Zero-point energy of ⁹Be¹²⁷I from local energies

The ²Σ⁺ state of ⁹Be¹²⁷I, not rotating and with electron spin ignored, is modelled in cm⁻¹ on the whole line by

H = −3.386 d²/dx² + V, V = 25790y² + 400y³ + 1600y⁴, y = 1 − e⁻ˣ < 1.

Here x = 1.3(r − 2.214) for a bond length r in Å, and the reduced mass 8.4146 u gives the kinetic coefficient K = 3.386. V was fitted to CCSD(T)/def2-TZVPP energies from 1.91 to 2.67 Å (rms error 1 cm⁻¹ about its unrounded minimum) and made to keep a single well outside that range; the rounded numbers define H.

Enclose the lowest eigenvalue E₀, and test the spectroscopic formulas for ⁹Be¹²⁷I against it. All claims are about this model, not about experiment.

Bounds, including any figure marked "at least", are rounded outwards (lower ones down, upper ones up). Slacks and percentages come from the printed numbers.

Expanding, V = 25790(x² − 0.9845x³ + 0.6221x⁴ + …). Perturbation theory then gives levels Y₀₀ + ωₑ(v + ½) − ωₑxₑ(v + ½)², with ωₑ = 2√(3.386·25790) = 591.015871, ωₑxₑ = 2.993654 and Dunham's constant Y₀₀ = 0.072032.

A Morse curve D(y − η)² has levels (2v + 1)√(KD)(1 − η) − K(v + ½)². With D = 25785 and η = −5×10⁻⁵, V minus that curve is about −6.446×10⁻⁵ − 2.579y + 5y² + 400y³ + 1600y⁴, which is at least −0.066 (lowest at y = 0.039). So

E₀ ≥ √(3.386·25785)·1.00005 − 3.386/4 − 0.066 ≥ 294.58.

For A = d/dx + W(y), H = K A†A + U with U = V − KW² + K(1 − y)dW/dy, so E₀ ≥ min U. A linear W repeats the Morse comparison. A term wy² in W would cancel the 400y³ at w ≈ 0.677, and keeps U bounded below for |w| < √(1600/3.386) = 21.7. Take

W = −0.49226 + 87.3y + 0.675y²,
U ≈ 294.777 − 0.004754y − 18.01y² + 0.943y³ + 1598y⁴.

U has minima 294.727 at y = −0.075 and 294.727 at y = 0.075, so E₀ ≥ 294.72. That removes 56% of the Morse bound's slack. It is still 0.11 under the best upper bound below, 294.8308115. In an uncertified grid solution the discarded K⟨A†A⟩ accounts for 0.00010 cm⁻¹, and the rest is the mean of U above the bound.

From above, take φ = exp(−86.91x − 87.4e⁻ˣ). Integrating by parts, 174.8⟨yⁿ⁺¹⟩ = (0.98 − n)⟨yⁿ⟩ + n⟨yⁿ⁻¹⟩, so ⟨y⟩ = 0.005606, ⟨y²⟩ = 0.00572018233, ⟨y³⟩ = 3.0768×10⁻⁵ and ⟨y⁴⟩ = 9.78169×10⁻⁵. The kinetic energy is 3.386·86.91/2, and

E₀ ≤ ⟨H⟩ ≈ 147.138630 + 147.523502 + 0.012307 + 0.156507, at most 294.83095.

The local energy Hφ/φ ≈ 295.123 − 5.919y − 74.84y² + 400y³ + 1600y⁴ has variance σ² = 0.23261. Also V ≥ 25800y² − 2, which puts E₁ above 877. Temple's inequality, E₀ ≥ ⟨H⟩ − σ²/(E₁ − ⟨H⟩), then lowers ⟨H⟩ by 0.23261/(877 − 294.83095) ≈ 0.000400, to E₀ ≥ 294.83054.

Now multiply φ by a polynomial F(y). Any positive ψ gives Barta's bound E₀ ≥ min Hψ/ψ, which is the factorization with W = −ψ′/ψ; a linear program chooses F for it. Temple's bound uses the F of lowest energy (Ritz's). Each slack is the distance below 294.8308115, relative to the anharmonic shift |E₀ − ωₑ/2| = 0.677.

degree ≤ | Barta | slack | Temple | slack | Ritz (upper) | time
0 | 291.88 | 436% | 294.83054 | 0.040% | 294.83095 | 200 ms
2 | 294.63 | 30% | 294.83061 | 0.030% | 294.830908 | 300 ms
4 | 294.70 | 19% | 294.8308078 | 0.00055% | 294.8308124 | 400 ms
6 | 294.8264 | 0.65% | 294.8308114 | 1.5×10⁻⁵% | 294.8308115 | 700 ms
8 | 294.83064 | 0.025% | 294.8308114 | 1.5×10⁻⁵% | 294.8308115 | 1.3 s

Barta's certificate for degree ≤ 6 is F = 1 + 0.002632y + 0.04384y² − 0.1866y³ − 0.82y⁴ − 0.553y⁵ + 0.52y⁶. Its local energy dips to 294.82646 at y = −0.154, 294.82649 at y = −0.015 and 294.82646 at y = 0.112, while φ has an rms width of 0.075 in y. Sturm's theorem shows that neither F nor (H − 294.8264)(Fφ)/φ has a root with y ≤ 1.

Barta's bound passes Temple's for φ alone at degree 8. For ⁹Be¹²⁷I the best enclosure is 294.8308114 ≤ E₀ ≤ 294.8308115 cm⁻¹. Hence ωₑ/2 = 295.508 is too high by at least 0.67, ωₑ/2 − ωₑxₑ/4 = 294.7595 is too low by at least 0.071 and ωₑ/2 − ωₑxₑ/4 + Y₀₀ = 294.831554 is too high by at least 0.00074.

Gaps and ratios use the printed bounds unless stated. Intermediate decimals and uncertified values are each rounded from full precision. The final lower bound is the table's at degree 6, and the worked certificates are lower rungs.